A quantum dot of 19 unit cubes in three layers

Layer 1:
· · · · ·
· A B · ·
· C D · ·
E F G · ·

Layer 2:
· · H · ·
· I J · ·
· K L · ·
· M N O P

Layer 3:
· · · · ·
· · Q · ·
· · R · ·
· · S · ·

Layers are stacked along z, with x to the right and y up the page. Bound the lowest eigenvalue λ of the continuum −∇² in the union of A to S, with ψ = 0 on its surface. Then bound the probabilities of some well-occupied cubes.

Bounds, including those on probabilities, are rounded outwards (lower ones down, upper ones up). Gaps and the probabilities' ranges come from the printed bounds.

Enlarging the dot lowers λ, so the enclosing 5×4×3 box gives λ ≥ π²(1/25 + 1/16 + 1/9) ≥ 2.108. The ball of the same volume 19, with a radius just under 1.6554, lies lower too (Faber–Krahn), so λ ≥ π²/1.6554² ≥ 3.601. Along a wall-to-wall chord of length ℓ, the kinetic energy is at least π²/ℓ² per unit probability. Summed over the axis-parallel chords through a point, 1/ℓ² is 1/16 + 1/16 + 1/9 = 17/72 in N; 1/9 + 1/9 + 1/9 = 1/3 in G; 1/16 + 1/9 + 1/4 = 61/144 in J, L and M; 1/9 + 1/9 + 1/4 = 17/36 in B, D and F; 1/9 + 1/4 + 1/4 = 11/18 in A, C, I and K; 1/9 + 1/9 + 1 = 11/9 in Q, R and S; and no less in E, H, O and P. So λ ≥ 17π²/72 ≥ 2.330.

A plane section, which costs at least its own lowest level (certified separately), can replace two of the chords. Each cube then pays for its section and for the chord normal to it.

normal | sections and their lower bounds | a cheapest cube | λ ≥
x | BDGHJLNQRS 2.10; ACFIKM 3.56; E, O, P 19.73 | N: 2.10 + π²/16 | 2.71
y | EFGMNOPS 4.16; ABIJQ, CDKLR 4.69; H 19.73 | N: 4.16 + π²/16 | 4.77
z | HIJKLMNOP 3.41; ABCDEFG 3.47; QRS 10.96 | J: 3.41 + π²/9 | 4.50

The inscribed 2×3×2 box ABCDFGIJKLMN gives λ ≤ 11π²/18 ≤ 6.032. A better trial state mixes the normalized ground states of two boxes, each extended by zero: u₁ on ABCDFGIJKLMN (2×3×2, level 6.032) and u₂ on BDGJLNQRS (1×3×3, level 12.07). Where they overlap, (∫uᵢuⱼ, ∫∇uᵢ·∇uⱼ) is (0.486, 2.27) for u₁u₂. These are rounded to the safe side, and ψ = 10u₁ + u₂ has ∫ψ² ≥ 110.72 and ∫|∇ψ|² ≤ 660.67, so λ ≤ 5.968.

Hersch's method gives each shared face its own number p, and adds p∫ψ² over that face to the energy on one side and −p∫ψ² on the other, which changes nothing in total. Each cube then separates into intervals with these Robin coefficients at their ends (∞ at walls), and λ is at least the lowest cube's level. The table gives each interval's two coefficients and its ground state, with rounded constants and coordinates measured within the cube, and adds up the exact levels, each rounded down.

cube | x ends: ground state | y | z | level ≥
A | (∞, −0.02): sin(1.56x) | (−0.59, ∞): sin(1.06(1−y)) | (∞, −0.24): sin(1.40z) | 2.42 + 1.13 + 1.96 = 5.51
B | (0.02, ∞): sin(1.58(1−x)) | (−0.57, ∞): sin(1.09(1−y)) | (∞, −0.3): sin(1.35z) | 2.50 + 1.18 + 1.82 = 5.50
C | (∞, 0.03): sin(1.59x) | (0.41, 0.59): cos(0.957y − 0.40) | (∞, −0.19): sin(1.44z) | 2.52 + 0.91 + 2.07 = 5.50
D | (−0.03, ∞): sin(1.55(1−x)) | (0.53, 0.57): cos(1.00y − 0.49) | (∞, −0.17): sin(1.45z) | 2.40 + 1.00 + 2.11 = 5.51
E | (∞, −3.77): sinh(3.77x) | (∞, ∞): sin(πy) | (∞, ∞): sin(πz) | −14.19 + 9.86 + 9.86 = 5.53
F | (3.77, −0.06): sin(1.21x + 0.31) | (∞, −0.41): sin(1.26y) | (∞, 0.01): sin(1.58z) | 1.46 + 1.57 + 2.48 = 5.51
G | (0.06, ∞): sin(1.61(1−x)) | (∞, −0.53): sin(1.13y) | (∞, −0.38): sin(1.28z) | 2.58 + 1.28 + 1.64 = 5.50
H | (∞, ∞): sin(πx) | (−3.77, ∞): sinh(3.77(1−y)) | (∞, ∞): sin(πz) | 9.86 − 14.19 + 9.86 = 5.53
I | (∞, −0.48): sin(1.19x) | (−0.57, ∞): sin(1.09(1−y)) | (0.24, ∞): sin(1.71(1−z)) | 1.40 + 1.18 + 2.92 = 5.50
J | (0.48, ∞): sin(1.83(1−x)) | (−0.58, 3.77): sin(0.691(1−y) + 0.18) | (0.3, 2.44): sin(1.31(1−z) + 0.49) | 3.34 + 0.47 + 1.70 = 5.51
K | (∞, −0.37): sin(1.29x) | (0.55, 0.57): cos(1.01y − 0.50) | (0.19, ∞): sin(1.68(1−z)) | 1.66 + 1.02 + 2.83 = 5.51
L | (0.37, ∞): sin(1.78(1−x)) | (0.36, 0.58): cos(0.928y − 0.37) | (0.17, 2.32): sin(1.22(1−z) + 0.49) | 3.15 + 0.86 + 1.49 = 5.50
M | (∞, −0.3): sin(1.35x) | (∞, −0.55): sin(1.11y) | (−0.01, ∞): sin(1.56(1−z)) | 1.82 + 1.23 + 2.44 = 5.49
N | (0.3, 3.77): sin(1.42(1−x) + 0.36) | (∞, −0.36): sin(1.30y) | (0.38, 2.48): sin(1.35(1−z) + 0.50) | 2.01 + 1.69 + 1.81 = 5.51
O | (−3.77, 3.77): exp(−3.77x) | (∞, ∞): sin(πy) | (∞, ∞): sin(πz) | −14.22 + 9.86 + 9.86 = 5.50
P | (−3.77, ∞): sinh(3.77(1−x)) | (∞, ∞): sin(πy) | (∞, ∞): sin(πz) | −14.19 + 9.86 + 9.86 = 5.53
Q | (∞, ∞): sin(πx) | (−0.48, ∞): sin(1.19(1−y)) | (−2.44, ∞): sinh(2.40(1−z)) | 9.86 + 1.40 − 5.77 = 5.49
R | (∞, ∞): sin(πx) | (0.39, 0.48): cos(0.899y − 0.41) | (−2.32, ∞): sinh(2.27(1−z)) | 9.86 + 0.80 − 5.16 = 5.50
S | (∞, ∞): sin(πx) | (∞, −0.39): sin(1.27y) | (−2.48, ∞): sinh(2.44(1−z)) | 9.86 + 1.62 − 5.97 = 5.51

Hence λ ≥ 5.49, set by M and Q, which beats the planes' 4.77. Subdividing tightens this. Each row below uses the optimal p on its grid for the lower bound, and Rayleigh–Ritz with piecewise triquadratic functions for the upper one. Graded parts grow as 1:3:5 from both ends.

parts per side | numbers p | functions | lower | upper | gap/upper | time
1 | 29 | 63 | 5.52 | 5.81 | 5.0% | 20 ms
2 equal | 344 | 815 | 5.59 | 5.75 | 2.8% | 80 ms
4 equal | 3200 | 8031 | 5.657 | 5.727 | 1.2% | 1.1 s
4 graded | 3200 | 8031 | 5.675 | 5.723 | 0.84% | 1.2 s
6 graded | 11304 | 28943 | 5.695 | 5.720 | 0.44% | 15 s

Add a potential ±v where the ground state has probability P. As a trial state it gives λ(±v) ≤ λ ± vP, so with λ ≤ 5.720, Hersch's lower bounds on λ(+v) and λ(−v) confine P.

place | v | λ(+v) ≥ | λ(−v) ≥ | proved range of P | best trial state
L | 2 | 6.002 | 5.259 | 14.1% to 23.1% | 18.1%
K | 2 | 5.933 | 5.353 | 10.6% to 18.4% | 14.4%
D | 2 | 5.909 | 5.379 | 9.4% to 17.1% | 13.4%